Two-sided bounds on the ionization energies of BCN

BCN is linear, in the order B–C–N along z. It has B–C = 1.57 Å and C–N = 1.16 Å. Ĥ is the Coulomb Hamiltonian of 8 electrons (10 more are frozen) in 9 orbitals: 6σ² 1π⁴ 7σ² of Hartree–Fock (RHF) in cc-pVDZ, and the lowest 5 of the 6 virtual combinations closest to the STO-3G space. Its rounded integrals define a finite-basis problem, not the continuum one. Energies are in eV, with totals counted from E(RHF) = −116.883 Eh. The Fock levels are 6σ −16.67 (89% on N), 1π −14.11 (50% on N), 7σ −10.76 (93% on B), 2π 2.43 (74% on B), 3π 9.45 (46% on C) and 8σ 13.48 (55% on B). Percentages are uncertified weights of orbitals on atoms and, below, of vectors in excitations i → a of the RHF determinant (only the largest are listed).

ψ is the lowest of 1386 ¹A₁ states (in C₂v). Bound the vertical ionization energies I₁ ≤ I₂ ≤ …, counted within each symmetry, to ²A₁ and ²B₂ states of BCN⁺ in the same orbitals, with trial spaces of up to n + 1 holes and n particles (1h, 2h1p, …) and sharp floors under higher levels. Bounds are rounded outwards. Widths are taken from the printed bounds; other table entries, intermediate steps and diagnostics use unrounded values.

As exceptions, the intervals for I + ε and comparisons between bounds come from the printed numbers. In the tables, the Ritz value θ₁ is an upper bound, and so is rounded up.

A converged Temple bound fixes ψ's energy at −3.0738. Counted from there, Ritz values θ_j are upper bounds on I_j. Let W be the Gram matrix of their residuals, with W₁₁ = σ₁². Let β_m be level m + 1, rounded down after an untimed diagonalization and proved by a Cholesky factorization, so that I_(m+1) ≥ β_m. If θ_m < β_m, the eigenvalues of the m×m matrix θ_j δ_jk − W_jk/√((β_m − θ_j)(β_m − θ_k)) are lower bounds on I₁ to I_m (Lehmann; Temple for m = 1).

²A₁ has 1524 states, beginning with 86% 7σ hole, 74% 6σ hole, 92% 1π 7σ → 2π and 79% 1π 7σ → 2π, and β₁ = 14.64, β₂ = 15.65 and β₃ = 16.12. The bare 7σ hole has θ = 10.759 + 3.074, and 13% of its variance is from 2h1p terms; its largest part is 38% 1π² 7σ → 3π². At 4h3p, θ₁ = 10.648, θ₂ = 14.799, W₁₁ = 5.591, W₂₂ = 6.526 and |W₁₂| = 1.191. Temple gives I₁ ≥ 10.648 − 5.591/(14.64 − 10.648) ≈ 9.24. For m = 2 the diagonal is 10.648 − 5.591/5.002 = 9.53 and 14.799 − 6.526/0.851 = 7.13, and the coupling 1.191/√(5.002×0.851) = 0.577, so I₁ ≥ 7.00 and I₂ ≥ 9.66.
space | size | ms | θ₁ | σ₁ | I₁ ≥ (m = 1) | I₁ ≥ (m = 2) | I₁ ≥ (m = 3) | I₂ without β₁
1h | 2 | 5 | 13.84 | 10.1 | −113 | – | – | ≤ 19.75
2h1p | 24 | 7 | 12.95 | 9.08 | −35.66 | – | – | ≤ 17.14
3h2p | 162 | 10 | 10.83 | 3.53 | 7.55 | −74.62 | – | [8.25, 15.34]
4h3p | 550 | 29 | 10.65 | 2.36 | 9.24 | 7.00 | 9.28 | [10.20, 14.80]
5h4p | 1080 | 170 | 10.541 | 0.428 | 10.495 | 10.498 | 10.504 | [13.44, 14.68]
6h5p | 1418 | 400 | 10.5385 | 0.147 | 10.5331 | 10.5341 | 10.5345 | [14.577, 14.646]
At 6h5p, m = 3 is 1.4 times as tight as Temple. At 3h2p, m = 2 is 26 times looser than Temple.

²B₂ has 1524 states, beginning with 64% 1π hole, 49% 7σ² → 2π, 68% 6σ 7σ → 2π and 78% 6σ 7σ → 2π, and β₁ = 14.58, β₂ = 16.46 and β₃ = 17.99. The bare 1π hole has θ = 14.111 + 3.074, and 15% of its variance is from 2h1p terms; its largest part is 28% 1π³ → 3π². At 5h4p, Temple gives I₁ ≥ 14.224 − 0.9666²/(14.58 − 14.224) ≈ 11.
space | size | ms | θ₁ | σ₁ | I₁ ≥ (m = 1) | I₁ ≥ (m = 2) | I₁ ≥ (m = 3)
1h | 1 | 2 | 17.19 | 8.23 | – | – | –
2h1p | 21 | 6 | 16.54 | 7.58 | – | – | –
3h2p | 156 | 8 | 14.51 | 3.01 | −101 | – | –
4h3p | 552 | 25 | 14.35 | 2.37 | −9.31 | 8.97 | 5.71
5h4p | 1077 | 140 | 14.23 | 0.967 | 11.60 | 12.38 | 13.16
6h5p | 1417 | 310 | 14.2048 | 0.159 | 14.1374 | 14.1935 | 14.1981
At 6h5p, m = 3 is 10 times as tight as Temple.

The best bounds, including those from β, compare with Koopmans' theorem (ε is the Fock level, as rounded) as follows, for the distinct tabulated levels enclosed to within 2 eV:
state | largest part | I | width/I | Koopmans' −ε | I + ε
1 ²A₁ | 86% 7σ hole | [10.5345, 10.5385] | 0.038% | 10.76 | [−0.2255, −0.2215]
1 ²B₂ | 64% 1π hole | [14.1981, 14.2048] | 0.047% | 14.11 | [0.0881, 0.0948]
2 ²A₁ | 74% 6σ hole | [14.64, 14.646] | 0.041% | 16.67 | [−2.030, −2.024]